Certified correlations of the spin-½ Heisenberg polyacene strip

Each cell n ∈ ℤ has spins aₙ, bₙ, cₙ and dₙ of length ½ (ħ = 1), and

H = Σₙ [aₙ·cₙ + bₙ·dₙ + cₙ·aₙ₊₁ + dₙ·bₙ₊₁ + 0.25 aₙ·bₙ].

Bound the mean of O = bₙ·cₙ, averaged over n, in every ground state, and then other correlations.

Bounds are rounded outwards (lower ones down, upper ones up). Widths come from the printed bounds.

The spectrum of O runs from −0.75 to 0.25. A matrix-product state of bond dimension χ = 48 has energy at most U = −1.7889 per cell. A ground state of H is a trial state for H + tΣₙO, so if that operator's energy is at least L(t), then t⟨O⟩ ≥ L(t) − U.

For t = 1, that operator is the sum of the translates of

K = a₂·c₂ + 0.2 b₁·d₁ + 0.8 b₂·d₂ + c₁·a₂ + d₁·b₂ + 0.25 a₂·b₂ + 0.1 b₁·c₁ + 0.9 b₂·c₂.

The sectors of K begin at −2.1521 for total spin ½, −1.998 for 3/2, −0.664 for 5/2 and 1.3125 for 7/2. So ⟨O⟩ ≥ (−2.153 + 1.7889)/1 ≥ −0.365.

Averaged over translations, any state's density matrix on the consecutive sites a₁, b₁, c₁, d₁, a₂, b₂, c₂, d₂, a₃, b₃, c₃ (written a₁…c₃) has equal marginals on its first and last seven spins. Minimizing the energy over all such matrices, at round values of t picked with hindsight from the optimization below, gives:

t | L(t) | ⟨O⟩
−5 | −2.875 | ≤ 0.218
−2 | −2.196 | ≤ 0.204
−1 | −2.003 | ≤ 0.215
0.5 | −1.882 | ≥ −0.187
1 | −1.968 | ≥ −0.180
2 | −2.334 | ≥ −0.273

With t optimized for each side, and shown rounded, the interval closes as follows. Each row rests on separate certificates, which are not printed. Widths are fractions of the operator's spectral range.

best cluster tried of each length, by L(0) | L(0) | best t (lower, upper) | ⟨O⟩ | width | time
b₁…c₂ | −2.021 | 2.27, −10.23 | −0.481 to 0.242 | 72% | 0.07 s
b₁…d₂ | −2.007 | 1.17, −7.2 | −0.345 to 0.240 | 59% | 0.08 s
a₁…d₂ | −2.007 | 1.288, −4.9 | −0.274 to 0.234 | 51% | 0.1 s
c₁…c₃ | −1.941 | 1.022, −3.1 | −0.235 to 0.218 | 45% | 0.2 s
c₁…d₃ | −1.877 | 0.713343, −2.23 | −0.172 to 0.212 | 38% | 0.7 s
a₁…c₃ | −1.877 | 0.734, −1.8 | −0.167 to 0.204 | 37% | 3 s

Without any U, a₁…c₃ allows −0.75 to 0.25; with U = −1.062 (χ = 1), −0.597 to 0.25; with U = −1.399 (χ = 2), −0.468 to 0.25; with U = −1.739 (χ = 4), −0.228 to 0.225; with U = −1.767 (χ = 8), −0.195 to 0.214.

The same method bounds other means. The last two columns, from the density matrix that gives L(0) and from the trial state, are uncertified.

operator | spectral range | proved on a₁…c₃ | width | at L(0) | trial state
aₙ·cₙ | 1 | −0.714 to −0.131 | 58% | −0.465 | −0.440
aₙ·bₙ | 1 | −0.293 to 0.134 | 43% | −0.067 | −0.119
bₙ·cₙ | 1 | −0.167 to 0.204 | 37% | 0.055 | 0.094
cₙ·dₙ | 1 | −0.277 to 0.137 | 41% | −0.056 | −0.098
bₙ·aₙ₊₁ | 1 | −0.260 to 0.140 | 40% | −0.048 | −0.088
dₙ·cₙ₊₁ | 1 | −0.272 to 0.139 | 41% | −0.054 | −0.089
aₙ·aₙ₊₁ | 1 | 0.093 to 0.25 | 16% | 0.208 | 0.182
cₙ·cₙ₊₁ | 1 | 0.095 to 0.25 | 16% | 0.208 | 0.183
bₙ·cₙ₊₁ | 1 | −0.184 to 0.198 | 38% | 0.049 | 0.078

The signs of ⟨aₙ·bₙ⟩, ⟨bₙ·cₙ⟩, ⟨cₙ·dₙ⟩, ⟨bₙ·aₙ₊₁⟩, ⟨dₙ·cₙ₊₁⟩ and ⟨bₙ·cₙ₊₁⟩ stay open.